The ground-state spin of Mn₉Cr₆ as a triangle between two hexagons

Sites 1, 3, 5, 7, 9, 11, 13, 14, 15 are Mn²⁺ (s = 5/2); sites 2, 4, 6, 8, 10, 12 are Cr³⁺ (s = 3/2). H = Σ J Sᵢ·Sⱼ over 24 bonds (model values, cm⁻¹):
J = 12 on 2–13, 4–14, 6–15, 8–13, 10–14, 12–15
J = 8 on 1–2, 3–4, 5–6, 7–8, 9–10, 11–12
J = 4 on 1–3, 1–5, 1–6, 2–3, 3–5, 4–5, 7–9, 7–11, 7–12, 8–9, 9–11, 10–11
Without diagonalizing, which total spin from 1/2 to 63/2 has the least energy E(S)? M is the total Sᶻ.

Bounds are rounded outwards (lower ones down, upper ones up). Differences and the percentage come from the printed bounds.

Lieb–Mattis fails on the loop 1–2–3–1, with its 3 antiferromagnetic bonds. A best collinear state turns 2, 3, 6, 8, 9, 12, 14 down and frustrates 1–5, 2–3, 4–5, 7–11, 8–9, 10–11, for an energy −690 + 2×110 = −470 and |M| = 9/2. A matrix-product state certifies E(1/2) ≤ −597.97. Any sector with a lower bound above that is out.

Split H − 28M into solvable pieces, whose minima add up to a lower bound. S(A) sums the spins on the sites A, and a ⊗ b → c gives the sizes of two spins and of their sum. M′ is a piece's own M:
  7 S₂·S₁₃ − 14M′ is least at 3/2 ⊗ 5/2 → 1: 7×(−5.25) − 14×1 = −50.75; likewise S₄·S₁₄, S₆·S₁₅, S₈·S₁₃, S₁₀·S₁₄ and S₁₂·S₁₅
  4 S₂·S(1,13) is least at 3/2 ⊗ 5 → 7/2: 4×(−9) = −36; likewise S₄·S(3,14), S₆·S(5,15), S₈·S(7,13), S₁₀·S(9,14) and S₁₂·S(11,15)
  S₁₃·S(2,8) is least at 5/2 ⊗ 3 → 1/2: −10; likewise S₁₄·S(4,10) and S₁₅·S(6,12)
  2 S(1,2,3)² − 14M′ is least at spin 5/2: 2×8.75 − 14×(5/2) = −17.5; likewise S(1,5,6)², S(3,4,5)², S(7,8,9)², S(7,11,12)² and S(9,10,11)²
Bonds in several pieces get their full J: 2×4 = 8 on 1–2; 7 + 4 + 1 = 12 on 2–13 (and bonds equivalent by symmetry). The pieces' fields total 2×14 = 28 on every site. Subtract the squares' s(s+1) terms, 255. The sum is −6×50.75 − 6×36 − 3×10 − 6×17.5 − 255 = −910.5, so at M = S, E(S) ≥ −910.5 + 28S. That reaches −597.97 at S ≈ 11.16, and excludes S ≥ 23/2.

A moment bound minimizes ⟨H⟩ requiring only ⟨O†O⟩ ≥ 0 for spin polynomials O of a given degree (at degree 3, scalars and vectors on connected sites), and that S² acts as S(S+1) in the moments used. Optimality adds two facts about a sector's lowest state: ⟨[H, Sᵢ·Sⱼ×Sₖ]⟩ = 0, and ⟨[O, [H, O]]⟩ ≥ 0 for O = Σ c Sᵢ·Sⱼ. Certified bounds on E(S) (costs are for S = 1/2), with a dash where one wasn't run:
S | multiplets | degree 1 (19 moments, <0.1 s) ≥ | degree 2 (962, 3 s) ≥ | + optimality (962, 5 s) ≥ | + degree 3 (3244, 24 s) ≥ | trial ≤
1/2 | 7.8×10⁷ | −755.27 | −603.62 | −602.95 | −600.05 | −597.97
3/2 | 1.5×10⁸ | −754.11 | −602.33 | −601.67 | −598.82 | −595.52
5/2 | 2.1×10⁸ | −752.11 | −600.05 | −599.40 | −596.53 | –
7/2 | 2.5×10⁸ | −749.16 | −596.71 | – | – | –
9/2 | 2.8×10⁸ | −745.16 | −592.17 | – | – | –
11/2 | 2.9×10⁸ | −739.95 | −586.30 | – | – | –
13/2 | 2.8×10⁸ | −733.41 | −578.95 | – | – | –
15/2 | 2.6×10⁸ | −725.37 | −569.97 | – | – | –
17/2 | 2.3×10⁸ | −715.68 | −559.25 | – | – | –
19/2 | 2.0×10⁸ | −704.21 | −546.66 | – | – | –
21/2 | 1.6×10⁸ | −690.82 | −532.11 | – | – | –
The spins not listed are already excluded.

Degree 1 removes none; degree 2 removes S = 7/2 to 21/2; optimality removes none; degree 3 removes S = 5/2. E(1/2) is enclosed to 2.08 cm⁻¹ (0.35% of 597.97). The bounds don't decide between S = 1/2 and 3/2. The trial energy for S = 3/2 is 2.45 cm⁻¹ above that for 1/2, and E(3/2) is enclosed to 3.3. The collinear 9/2 is ruled out.

Uncertified, symmetrized ⟨Sᵢ·Sⱼ⟩ at S = 1/2 in the last relaxation (trial state in brackets), for one bond of each symmetry class: −3.66 (−3.67) on 1–2, −3.81 (−3.79) on 1–3, 0.04 (0.08) on 1–6, −4.64 (−4.62) on 2–13.